Sums of squares for the gap of a qutrit chain with a matrix-product ground state

On an infinite chain with the states |0⟩, |1⟩, |2⟩, Ω has amplitudes ⋯A(s₁)A(s₂)⋯, where
A(0) = [[1,2], [0,−1]]
A(1) = [[0,1], [1,−1]]
A(2) = [[1,1], [2,1]]
In H = Σhᵢ, each h projects 2 adjacent sites on the kernel of their density matrix in Ω. Bound the bulk gap Δ.

All bounds are rounded outwards (lower ones down, upper ones up). The percentage width comes from the printed bounds, as does the percentage after “at least”, which is rounded down.

The entries of A(s₁)A(s₂) give the 2-site states that occur in Ω:
(1,1): |00⟩ + 2|01⟩ + 5|02⟩ + |11⟩ + 2|12⟩ + |20⟩ + |21⟩ + 3|22⟩
(1,2): −|01⟩ + 3|02⟩ − |10⟩ − |11⟩ + |12⟩ + |20⟩ + 2|22⟩
(2,1): −|01⟩ − 2|02⟩ + |10⟩ − |11⟩ − |12⟩ + 2|20⟩ + |21⟩ + 4|22⟩
(2,2): |00⟩ + |01⟩ − |02⟩ + 3|10⟩ + 2|11⟩ + 3|20⟩ + |21⟩ + 3|22⟩
They span 4 of 9 dimensions. Products of length 2 span all 2×2 matrices and 3 sites have exactly 4 zero-energy states. So on any longer stretch those differ only by their end indices, and Ω is the infinite chain's only one. The range of h is the orthogonal complement, spanned by these vectors:
|01⟩ − |10⟩ − |12⟩ + |20⟩ − |21⟩
|00⟩ − |01⟩ − |10⟩ + 2|11⟩ − |12⟩ − |20⟩ − |21⟩ + |22⟩
2|00⟩ − |01⟩ + |02⟩ + |10⟩ − 2|12⟩ − |20⟩
|00⟩ − |02⟩ + 2|12⟩ − |20⟩ − 2|21⟩ + |22⟩
2|00⟩ − |02⟩ − |10⟩ − |11⟩ + 2|12⟩ + |20⟩ + 2|21⟩ − |22⟩

The transfer map E(X) = ΣA(s)XA(s)ᵀ is [[2,3,3,6], [2,0,3,−2], [2,3,0,−2], [5,1,1,3]] on X₁₁,X₁₂,X₂₁,X₂₂. From (x + 3)(x − 8)(x² − 17) = 0 its top eigenvalue is λ = 8, with left eigenvector L = [[29,21], [21,18]] and right R = diag(1, 1). The next in modulus is 4.12, so the correlation length is 1.51.

One site has density matrix [[79,34,132], [34,23,68], [132,68,274]]/376. A single mode Σₓe^(ikx)(Oₓ − ⟨O⟩)Ω is orthogonal to Ω, so Δ is at most its energy f/S, where f and S are the Fourier sums over all x of ⟨O₀†HOₓ⟩ and of the connected Cₓ = ⟨O₀†Oₓ⟩. Cₓ and S come from unrounded values:
O | ⟨O⟩ | C₀, C₁, C₂ | f | k | S | Δ ≤
|0⟩⟨0| | 79/376 | 0.166, −63/2209, 0.0167 | 0.1033 + 0.02895 cos k | π | 0.2891 | 0.258
|0⟩⟨1| | 17/188 | 0.0530, −0.000531, −0.0000734 | 0.057345 + 0.011397 cos k | π | 0.054238 | 0.848
|0⟩⟨2| | 33/94 | 0.605, 0.0237, 0.000549 | 0.515 + 0.255 cos k | π | 0.558 | 0.466
|1⟩⟨0| | 17/188 | 0.202, −0.000531, −0.0000734 | 0.284 − 0.00660 cos k | 0 | 0.200 | 1.39
|1⟩⟨1| | 23/376 | 0.0574, 0.00357, 0.00287 | 0.064102 − 0.0022579 cos k | 0 | 0.074961 | 0.826
|1⟩⟨2| | 17/94 | 0.696, −0.00545, 0.00232 | 0.854 − 0.0445 cos k | 0 | 0.689 | 1.18
|2⟩⟨0| | 33/94 | 0.0869, 0.0237, 0.000549 | 0.06501 + 0.02189 cos k | 0 | 0.1457 | 0.597
|2⟩⟨1| | 17/94 | 0.0285, −0.00545, 0.00232 | 0.02567 − 0.004968 cos k | π | 0.04736 | 0.647
|2⟩⟨2| | 137/188 | 0.198, −0.00477, 0.0153 | 0.1324 − 0.006970 cos k | π | 0.2523 | 0.553
Optimizing a plane wave of one tensor B that replaces the A's on 1, 2, 3, 4, 5 sites (8, 24, 72, 216, 648 parameters, 2 s) gives Δ ≤ 0.0725, 0.0662, 0.0656, 0.0654, 0.0654 at k = π.

Lower bounds. Let εₘ be the least nonzero level of m consecutive terms with open ends. Terms more than 1 apart commute, so their products are ≥ 0, and ‖h‖ ≤ 1. Squaring the block and adding its translates, as Knabe did, then gives Δ ≥ (mεₘ − 1)/(m − 1), which no length below makes positive. More flexibly, a semidefinite program makes Σᵢⱼhᵢhⱼ/(m − |i − j|) − γΣhᵢ/m + Y⊗1 − 1⊗Y ≥ 0 on the block, where Y acts on the excited states of m − 1 terms, within each class of strings that they connect. Over all translates Y cancels and only distant products are missing, so H² ≥ γH and Δ ≥ γ.
m | largest matrix | εₘ ≥ | unknowns in Y | γ | seconds
2 | 27 | 0.1341 | 15 | fails (≈ −0.29) | <0.01
3 | 81 | 0.1219 | 276 | fails (≈ −0.014) | 0.1
4 | 243 | 0.0884 | 3003 | 0.0247 | 10

What mattered at m = 4. Each version of that inequality is limited by a worst block state (uncertified), whose products at distance 0, 1, … add up to about the best γ, in units of its energy. With Y = 0 it has 23, 41, 27, 9% of its energy on successive terms, whereas Y forces equal shares.
version | products by distance | γ
Y = 0 | 1.000, −1.227, 0.021, 0.002 | none
no products beyond distance 1 | 1.000, −1.054 | none
full | 1.0000, −1.0147, 0.0286, 0.0109 | 0.0247

So 0.0247 ≤ Δ ≤ 0.0654, a width of 62% of the upper bound. The level ε₄ exceeds Δ by at least 35%. A ring of 9 sites has gap 0.0735 (uncertified), but these bounds are for the infinite chain.